Extinction rate of a population with threshold infection and coalescence

Each site of an infinite chain is empty (0) or holds a particle (1). Strings of adjacent sites change as follows:
1 → 0 at rate 1
100 → 110, 001 → 011 and 101 → 111 at rate 0.5 each
11 → 10 and 11 → 01 at rate 1.5 each
Bound the gap α above the empty state: the supremum of the rates at which the mean particle number decays exponentially from every finite start.

Bounds are rounded outwards (lower ones down, upper ones up). The percentage width comes from the printed bounds.

Let [w] count the occurrences of a pattern w, with * for any site, and let a prime denote the expected rate of change. Empty sites can be eliminated, as in [10] = [1] − [11]. Then
[1]′ = −4[11] − 0.5[1*1] + 0.5[111]
[11]′ = [1] − 6[11] − 3[111]
[1*1]′ = [11] − 2[1*1] − 4[111] + [1**1] − 2.5[1*11] − 2.5[11*1] + [1111]
[111]′ = [11] + 0.5[1*1] − 10.5[111] − 3[1111]

Lower bounds. These equations need not close. It is enough to find a combination F, at least a multiple of the particle number, with F′ ≤ −γF in every finite configuration; then α ≥ γ.
- F = [1] has F′ = −4[11] − 0.5[1*1] + 0.5[111]. On the configurations 1, 11, 101, 111, 1001, 1011, 1101, 1111, −F′/F is 0, 2.00, 0.25, 2.67, 0, 1.50, 1.50, 3.00. In general −F′ = 4[11] + 0.5[101] ≥ 0, which does not show decay.
- F = 15[1] − 7[11] = 8[1] + 7[01] has F′ = −7[1] − 18[11] − 7.5[1*1] + 28.5[111]. On the configurations 1, 11, 101, 111, 1001, 1011, 1101, 1111, −F′/F is 0.47, 1.39, 0.72, 1.16, 0.47, 1.22, 1.22, 1.03. In general −F′ − 0.46F = 0.1[1] + 0.22[11] + 21[011] + 7.5[101] ≥ 0, so α ≥ 0.46.
- F = 10[1] − 7[11] − [1*1] + 3[111] = 5[1] + 2[01] + [001] + 2[010] has F′ = −7[1] + 4[11] − 1.5[1*1] − 1.5[111] − [1**1] + 2.5[1*11] + 2.5[11*1] − 10[1111]. On the configurations 1, 11, 101, 111, 1001, 1011, 1101, 1111, −F′/F is 0.70, 0.77, 0.82, 0.89, 0.75, 0.77, 0.77, 1.22. In general −F′ − 0.7F = 0.1[11] + 2.4[111] + 0.8[0011] + 1.5[0101] + [1001] + 0.7[1010] + 6[1111] ≥ 0, so α ≥ 0.7.

Upper bounds. Ending the process once its particles span more than 3 sites only speeds the decay. The shapes 1, 11, 101, 111 then have the generator G = [[−2,1,0,0], [5,−6,0,1], [2,0,−3.5,0.5], [0,5,4,−10]]. The vector f = (31, 36, 29, 32) has −Gf = (26, 29, 23.5, 24) ≤ 0.839f, so α ≤ 0.839. Widths 2, 4, 6, 9, 12 with f optimized give 1.00, 0.773, 0.7407, 0.73462, 0.734219 (the last in 4 s).

An F with F′ ≥ −γF likewise gives α ≤ γ. Linear programs over the patterns up to each length, verified in integers, give:
length | α ≥ | α ≤ | seconds
1 | none | 4.00 | 0.2
2 | 0.468 | 1.24 | 0.2
3 | 0.720 | 0.895 | 0.2
4 | 0.7324 | 0.788 | 0.2
5 | 0.73396 | 0.754 | 0.3
6 | 0.734150 | 0.7418 | 0.6
8 | 0.734180 | 0.7354 | 14

So 0.734180 ≤ α ≤ 0.734219, a width of 0.0053% of the upper bound. Of the lengths tried, 2 is the first to prove exponential extinction.